Moment hierarchy for the spin-1 Heisenberg model on the triangle-decorated CdSO₄ net, J = (0.4, 0.3, −0.2, 1)

Spins 1 sit on the infinite CdSO₄ net with an extra site joined to both ends of every bond. Its 3D cell has six sites (A1, A2, B1, B2, C1, C2), and A1(1,0,0) is A1 shifted by (1,0,0) cells. Each cell's twelve bonds form four symmetry classes:
class 1, J₁ = 0.4: A1–A1(1,0,0), A2–A2(0,1,0) (original bonds, making chains)
class 2, J₂ = 0.3: A1–B1, A1–B1(−1,0,0), A2–B2, A2–B2(0,1,0) (making chains)
class 3, J₃ = −0.2: A1–A2, A1–A2(0,0,−1) (original bonds, making chains)
class 4, J₄ = 1: A1–C1, A1–C2, A2–C1, A2–C2(0,0,1) (making chains)
H = Σ J Sᵢ·Sⱼ counts each bond once, with ħ = 1. Bound the ground-state energy per site, e.

Bounds and proved ranges are rounded outwards (lower ends down, upper ends up). Gaps and percentages come from the printed numbers.

Let c₁, c₂, c₃, c₄ be the means of ⟨S·S⟩ over each class. Then e = (2/15)c₁ + 0.2 c₂ − (1/15)c₃ + (2/3)c₄. Adding angular momenta shows −c₃ ≥ −1 on a bond, c₂ + 2c₄ ≥ −4 on a three-arm star (A1, B1, C1, C2) and c₁ + 2c₄ ≥ −4 on a three-arm star (A1, C1, C2, A1(1,0,0)). Multiplying by 1/15, 0.2 and 2/15 and summing gives e ≥ −1.4000.

Any state bounds e from above. These repeat a unit along the given cell vectors, perhaps with commuting or disjoint gates on top, so that interval arithmetic can evaluate them on the infinite lattice.
optimized unit | repeated by | e ≤
twelve unentangled spins | (1,1,0) (1,−1,0) (0,0,1) | −0.9041
twelve spins with 24 commuting gates exp(−iθSᶻSᶻ), one a bond, in local axes | (1,1,0) (1,−1,0) (0,0,1) | −1.0667
two 10-site and four 1-site clusters | (2,0,0) (1,1,1) (0,2,0) | −1.0599
two 10-site and four 1-site clusters joined by eight 3-site gates | (1,1,0) (1,−1,1) (1,−1,−1) | −1.0918

The matrix ⟨P†Q⟩ over any list of operators is positive semidefinite in every state. A ground state averaged over symmetries keeps its energy, so entries can be equated under translations and 16 point operations, and many vanish or coincide by spin symmetries and time reversal. Optimizing over the remaining entries, or moments, is a semidefinite program, whose dual certificate is verified in interval arithmetic. Lists are centred on A1, B1 and C1, with 1 included, and reach is the sum of an operator's sites' distances from the centre, in bonds. For example, with A1, A1(1,0,0), B1 as sites 0 to 2, the matrix's real part, summed over components, includes
P \ Q | S₀ | S₁ | S₂ | iS₀×S₁ | iS₀×S₂
S₀ | 2 | c₁ | c₂ | −c₁ | −c₂
S₁ | c₁ | 2 | c₂ | c₁ | 0
S₂ | c₂ | c₂ | 2 | 0 | c₂
iS₀×S₁ | −c₁ | c₁ | 0 | 4 − c₁ − ⟨(S₀·S₁)²⟩ | 2c₂ − Re⟨(S₀·S₁)(S₀·S₂)⟩
iS₀×S₂ | −c₂ | 0 | c₂ | 2c₂ − Re⟨(S₀·S₁)(S₀·S₂)⟩ | 4 − c₂ − ⟨(S₀·S₂)²⟩

rung | operators added (how many at each centre) | moments | e ≥ | relative gap to −1.0918 | uncertified c₁, c₂, c₃, c₄ | seconds
1 | Sᵢ to reach 1 (9+3+3) | 14 | −1.8084 | 66% | −1.44, −0.75, 2.00, −2.00 | <0.1
2 | Sᵢ to reach 2 (33+15+15) | 78 | −1.8084 | 66% | −1.44, −0.75, 2.00, −2.00 | <0.1
3 | Sᵢ·Sⱼ on bonds to reach 3 (36+15+15) | 198 | −1.8084 | 66% | −1.44, −0.75, 2.00, −2.00 | <0.1
4 | Sᵢ×Sⱼ on bonds to reach 2 (12+3+3) | 220 | −1.1900 | 9.0% | −0.52, −0.65, 0.91, −1.39 | 0.1
5 | rank-2 SᵢSⱼ on bonds to reach 2 (12+3+3) | 220 | −1.1900 | 9.0% | −0.52, −0.65, 0.91, −1.39 | 0.1
6 | products of spins two steps apart to reach 2 (144+36+36) | 1040 | −1.1588 | 6.1% | −0.52, −0.56, 0.88, −1.38 | 0.9
7 | three-spin products to reach 2 (112+4+4) | 1324 | −1.1503 | 5.4% | −0.52, −0.55, 0.88, −1.37 | 2
8 | Sᵢ to reach 3 (99+51+51); Sᵢ·Sⱼ on bonds to reach 4 (48+21+21); Sᵢ×Sⱼ on bonds to reach 4 (48+21+21); rank-2 SᵢSⱼ on bonds to reach 4 (48+21+21); products of spins two steps apart to reach 3 (216+72+72) | 4138 | −1.1359 | 4.0% | −0.48, −0.55, 0.86, −1.36 | 31
Rank 2 is the symmetric traceless part of the tensor product, and pairs two steps apart get all three products. Three-spin products live on connected triples, as Sᵢ(Sⱼ·Sₖ) and Sᵢ·(Sⱼ×Sₖ). The levels of a bond require −c₃ ≥ −1, but rungs 1, 2 and 3 have −2.00, −2.00 and −2.00. Rung 4 has −0.91.

Starting from rung 7's −1.1503, each group of operators is either dropped or extended by one shell, and the extensions' gains were used to choose rung 8:
operators | e ≥ if dropped | next reach (how many) | moments | e ≥ if extended
Sᵢ | −1.1654 | 3 (99+51+51) | 2436 | −1.1426
Sᵢ·Sⱼ on bonds | −1.1542 | 4 (48+21+21) | 1479 | −1.1495
Sᵢ×Sⱼ on bonds | −1.1757 | 3 (36+15+15) | 1752 | −1.1453
rank-2 SᵢSⱼ on bonds | −1.1503 | 3 (36+15+15) | 1752 | −1.1503
products of spins two steps apart | −1.1658 | 3 (216+72+72) | 2066 | −1.1449
three-spin products | −1.1588 | 3 (208+52+52) | 2911 | −1.1449
Dropping Sᵢ×Sⱼ on bonds costs most, 0.0254 or 43% of that rung's gap. Of the extensions that were run, that of Sᵢ gains most, 0.0077 or 13% of that rung's gap.

Rung 8 raises the −1.4000 worked out above to −1.1359, with a separate certificate that isn't printed. So −1.1359 ≤ e ≤ −1.0918, which is 0.1877 to 0.2318 below the unentangled state's −0.9041. Minimizing and maximizing a mean under rung 7 and e ≤ −1.0918 bounds it too.
symmetry-averaged mean | rung 8, uncertified | best trial state | proved range
c₁ | −0.479 | −0.367 | −1.092 to 0.459
c₂ | −0.553 | −0.495 | −1.018 to −0.025
c₃ | 0.857 | 0.850 | not run
c₄ | −1.356 | −1.331 | −1.419 to −1.211
S·S on A1–B2 (2 steps) | −0.474 | not run | −0.976 to 0.367
S·S on A1–C1(1,0,0) (2 steps) | 0.428 | not run | −0.524 to 0.920
S·S on A1–A1(0,1,0) (3 steps) | −0.380 | not run | ≥ −1.444
S·S on A1–C1(0,1,0) (3 steps) | 0.401 | not run | not run
S·S on A1–B1(0,1,0) (4 steps) | 0.110 | not run | not run

At other values of the spin S, rung 7 and a state with commuting gates, its repeating unit and angles chosen afresh for each row, give these bounds, beside the rung's uncertified means, all divided by S²:
S | e/S² ≥ | e/S² ≤ | relative gap | c₁ | c₂ | c₃ | c₄ | S·S on A1–B2
1/2 | −1.4114 | −1.2651 | 12% | −0.46 | −0.64 | 0.81 | −1.75 | −0.52
3/2 | −1.0630 | −1.0090 | 5.4% | −0.58 | −0.51 | 0.91 | −1.24 | −0.47
2 | −1.0207 | −0.9815 | 4.0% | −0.61 | −0.47 | 0.94 | −1.17 | −0.44
5/2 | −0.9960 | −0.9654 | 3.2% | −0.63 | −0.45 | 0.95 | −1.14 | −0.43
3 | −0.9799 | −0.9549 | 2.6% | −0.65 | −0.44 | 0.96 | −1.11 | −0.42